Ground-state bootstrap of a Kerr oscillator with two-photon driving

A bosonic mode a has, with no cut-off on the number of quanta,
  H = a†²a² − 4a†a − 0.25(a†² + a²) − 0.25(a†³a + a†a³).
Bound its lowest eigenvalue E₀ on both sides.

Bounds, including derived ones, are rounded outwards (lower ones down, upper ones up). Widths and growth factors come from the printed numbers, and keep two significant digits.

Means are taken in a ground state, averaged over a → −a and complex conjugation, so they are real. The equation of motion is
  [a, H] = −0.75a†²a + 2a†a² − 0.25a³ − 0.5a† − 4a
For y(m, n) = ⟨a†ᵐaⁿ⟩, stationarity is the recursion
  −0.25(m − 3n) y(m + 2, n) + 2(m − n) y(m + 1, n + 1) − 0.25(3m − n) y(m, n + 2) + 0.25n(3n − 1) y(m + 1, n − 1) + (m − n)(m + n − 5) y(m, n) − 0.25m(3m − 1) y(m − 1, n + 1) + 0.25n(n − 1)² y(m, n − 2) − 0.25m(m − 1)² y(m − 2, n) = 0
Some of its first cases, as ⟨[O, H]⟩ = 0, are
  O = a²: −0.5⟨a⁴⟩ + 4⟨a†a³⟩ − 1.5⟨a†²a²⟩ − 6⟨a²⟩ − 2.5⟨a†a⟩ − 0.5 = 0
  O = a†a³: 4⟨a†²a⁴⟩ − 2⟨a†³a³⟩ + 0.5⟨a⁴⟩ − 2⟨a†a³⟩ − 6⟨a†²a²⟩ − 3⟨a†a⟩ = 0
  O = a⁴: −⟨a⁶⟩ + 8⟨a†a⁵⟩ − 3⟨a†²a⁴⟩ − 4⟨a⁴⟩ − 11⟨a†a³⟩ − 9⟨a²⟩ = 0
  O = a†a⁵: −0.5⟨a†a⁷⟩ + 8⟨a†²a⁶⟩ − 3.5⟨a†³a⁵⟩ + 0.5⟨a⁶⟩ + 4⟨a†a⁵⟩ − 17.5⟨a†²a⁴⟩ − 20⟨a†a³⟩ = 0
No operator lowers the ground energy, so ⟨O†[H, O]⟩ ≥ 0:
  O = a: ⟨a†a³⟩ − 2⟨a†²a²⟩ + 0.5⟨a²⟩ + 4⟨a†a⟩ ≥ 0
  O = a†: −⟨a†a³⟩ + 2⟨a†²a²⟩ − 2⟨a²⟩ − 4 ≥ 0
  O = a†a: ⟨a†a³⟩ + ⟨a²⟩ ≥ 0
  O = a²: 2⟨a†²a⁴⟩ − 4⟨a†³a³⟩ + 2.5⟨a†a³⟩ + 6⟨a†²a²⟩ + 0.5⟨a²⟩ ≥ 0
  O = a†²: −2⟨a†²a⁴⟩ + 4⟨a†³a³⟩ − 12.5⟨a†a³⟩ + 18⟨a†²a²⟩ − 14.5⟨a²⟩ − 12 ≥ 0

For a short certificate, H equals −10.71 + v†Gv, where the positive pivots of G's Gaussian elimination show that it is a sum of squares:
  v = (a², a†a, a†², 1), G = [0.087, 0.036, 0, −0.537; 0.036, 0.81, −0.286, −2.611; 0, −0.286, 0.103, 0.859; −0.537, −2.611, 0.859, 10.504], pivots ≈ 0.087, 0.80, 1.3×10⁻⁴, 0.012
So E₀ ≥ −10.71.

By themselves, squares O†O with O above degree 2 add nothing, since their leading terms can't cancel. They count in the rows that impose both ⟨O†O⟩ ≥ 0 and ⟨O†[H, O]⟩ ≥ 0. The table has the least and greatest ⟨H⟩ that the constraints allow, for all O up to a degree, from exactly checked semidefinite duals. The width between them is relative to 0.360, the best upper bound's gain over the best coherent state, whose energy is about −10.125.

constraints | free moments | lower | upper | width | seconds
squares only | 5 | −10.695 | none | — | 0.02
both, degree 2 | 6 | −10.695 | −3.391 | 20 | 0.04
both, degree 3 | 8 | −10.547 | −9.753 | 2.2 | 0.07
both, degree 4 | 10 | −10.48492134 | −10.243 | 0.67 | 0.09
both, degree 5 | 12 | −10.484920635 | −10.460 | 0.069 | 0.1
both, degree 6 | 14 | −10.484920635 | −10.484920634 | 2.8×10⁻⁹ | 0.3

A trial state with 70 oscillator states gives E₀ ≤ −10.484920634. With constraints left out at degree 5, and a looser tolerance that alone can cost up to 4×10⁻⁹, each bound's distance from the opposite end of the best interval, [−10.484920635, −10.484920634], grows by the factor in brackets:

restriction | lower | upper
O above degree 2 only annihilates | −10.695 (×2.1×10⁸) | −3.391 (×280)
O above degree 2 has at most one creation operator | −10.525 (×4.0×10⁷) | −8.230 (×90)
⟨O†[H, O]⟩ ≥ 0 only to degree 4, stationarity kept | −10.484920637 (×3.0) | −10.390 (×3.8)
⟨O†O⟩ only to degree 4 | −10.484920637 (×3.0) | −10.459 (×1.0)

With ⟨H⟩ at most the trial state's energy, the constraints bound other means, beside uncertified values.

mean of | certified at degree 5 | an optimum with squares only
a†a | [4.52834, 4.52835] | 4.55
a†²a² | [19.02025, 19.02026] | 18.80
a†² + a² | [8.43748, 8.43749] | 8.56

The best coherent state, rounded to a = 2.1, gives E₀ ≤ −10.120. On the Fock states |1⟩, |3⟩, |5⟩, |7⟩, |9⟩,
  H = [−4, −0.5√6, 0, 0, 0; −0.5√6, −6, −2√5, 0, 0; 0, −2√5, 0, −1.5√42, 0; 0, 0, −1.5√42, 14, −12√2; 0, 0, 0, −12√2, 36],
and the vector (0.2, 1, 0.89, 0.48, 0.18) gives E₀ ≤ −10.24. The ratio ⟨a†²a²⟩/⟨a†a⟩² is in [0.9275, 0.9276], so the number distribution is narrower than Poisson's.